A three-state model of the dipole moment μ_z of H₂NAl, bounded by hand

H₂NAl is planar (yz), with N–Al in that order along the twofold axis z. It has N–H = 1.02 Å, N–Al = 1.81 Å and ∠HNAl = 126°. Take the Coulomb Hamiltonian Ĥ of 6 electrons (16 more are frozen) in 8 orbitals: 6a₁² 2b₁² 7a₁² of Hartree–Fock (RHF) in cc-pVDZ, and the 5 virtual combinations closest to the STO-3G space. A is the dipole moment μ_z, Σqz over all charges q, about the centre of nuclear charge (in D).

Keep only the RHF determinant Φ and the normalized parts 7a₁² → 3b₂² of ĤΦ and 7a₁ → 8a₁ of AΦ. In that order, rounding defines a finite model. With rows separated by semicolons, the energy above Φ's, in 0.01 Eh, is
H = [0, 6, 0; 6, 52, 2; 0, 2, 55],
and A = −1.633 + 0.1B, with
B = [0, 0, 41; 0, 48, 0; 41, 0, 64].
Enclose ⟨B⟩ in the lowest eigenvector ψ of H, whose eigenvalue is E₀. Bounds are rounded outwards.

The bounds on s² and 2sΔ, and the second proof's energy U, are rounded up before they are used. Widths and the percentage come from the printed numbers.

Without its first row and column, H has Gershgorin discs that start at 52 − 2 = 50 and 55 − 2 = 53. By interlacing, its second eigenvalue is at least β = 50. The discs of B give −41 ≤ B ≤ 105. A trial vector with mean energy U and variance σ² is within an angle of ψ whose sine s obeys s² ≤ σ²/(σ² + (β − U)²). If B has mean b and variance Δ² in it, splitting ψ along and across it gives b − 2sΔ − s²(b + 41) ≤ ⟨B⟩ ≤ b + 2sΔ + s²(105 − b).

Φ itself has U = b = 0, σ² = 6² = 36 and Δ² = 41² = 1681. So s² ≤ 36/(36 + 50²) ≈ 0.0142, 2sΔ ≤ 9.78, and ⟨B⟩ lies in [−11, 12].

First-order perturbation theory gives (1, −6/52, 0/55), and 20 times that rounds to v = (20, −2, 0). Then v·v = 404, Hv = (−12, 16, −4) and Bv = (0, −96, 820), so U = −272/404 ≈ −0.673267, σ² = 416/404 − U² ≈ 0.57641, b = 192/404 ≈ 0.475 and Δ² = 681616/404 − b² ≈ 1687. So s² ≤ 0.57641/(0.57641 + 50.673²) ≈ 0.000225, 2sΔ ≤ 1.24, and ⟨B⟩ lies in [−0.8, 1.8].

Correcting each entry but the first by its residual over H_ii − U gives (20, −2 − 14.7/52.7, 4/55.7), and 5 times that rounds to v = (100, −11, 0). Then v·v = 10121, Hv = (−66, 28, −22) and Bv = (0, −528, 4100), so U = −6908/10121 ≈ −0.6825413, σ² = 5624/10121 − U² ≈ 0.089814, b = 5808/10121 ≈ 0.574 and Δ² = 17088784/10121 − b² ≈ 1688. So s² ≤ 0.089814/(0.089814 + 50.683²) ≈ 3.50×10⁻⁵, 2sΔ ≤ 0.487, and ⟨B⟩ lies in [0.08, 1.07].

Correcting each entry but the first by its residual over H_ii − U gives (100, −11 − 20.5/52.7, 22/55.7), and 5 times that rounds to v = (500, −57, 2). Then v·v = 253253, Hv = (−342, 40, −4) and Bv = (82, −2736, 20628), so U = −173288/253253 ≈ −0.6842485578, σ² = 118580/253253 − U² ≈ 3.1336×10⁻⁵, b = 238208/253253 ≈ 0.941 and Δ² = 433006804/253253 − b² ≈ 1709. So s² ≤ 3.1336×10⁻⁵/(3.1336×10⁻⁵ + 50.684²) ≈ 1.22×10⁻⁸, 2sΔ ≤ 0.00914, and ⟨B⟩ lies in [0.931, 0.950].

A second proof needs no gap. If H + λB − L is positive, its mean in ψ gives λ⟨B⟩ ≥ L − E₀ ≥ L − U, with U = −0.68424 from the last v. Each L is just under the lowest eigenvalue of H + λB, found numerically, at the best of 12 round λ of each sign. For λ = 0.001 and L = −0.68334 that matrix is [0.68334, 6, 0.041; 6, 52.73134, 2; 0.041, 2, 55.74734]. Eliminating from the last row up, exactly but shown rounded, leaves [0.68331, 5.998529; 5.998529, 52.659588], and finally 0.68331 − 5.998529²/52.659588 ≈ 9×10⁻⁶. All pivots are positive, so ⟨B⟩ ≥ (−0.68334 + 0.68424)/0.001 = 0.9.

For λ = −0.001 and L = −0.68524 that matrix is [0.68524, 6, −0.041; 6, 52.63724, 2; −0.041, 2, 55.62124]. Eliminating from the last row up, exactly but shown rounded, leaves [0.68521, 6.001474; 6.001474, 52.565325], and finally 0.68521 − 6.001474²/52.565325 ≈ 1×10⁻⁵. All pivots are positive, so ⟨B⟩ ≤ (−0.68524 + 0.68424)/(−0.001) = 1.

The first proof's best interval is 5.3 times narrower than the second's. Together they put ⟨B⟩ in [0.931, 0.95], and this model's ⟨A⟩ in [−1.5399, −1.538] D. Diagonalization (uncertified) gives E₀ = −0.68425, a second eigenvalue of 51.5 against β = 50, and ⟨B⟩ = 0.949, of whose size the width is 2.0%. With all ¹A₁ states of these orbitals, ⟨A⟩ would be −1.65; the bounds cover neither the truncation nor the rounding.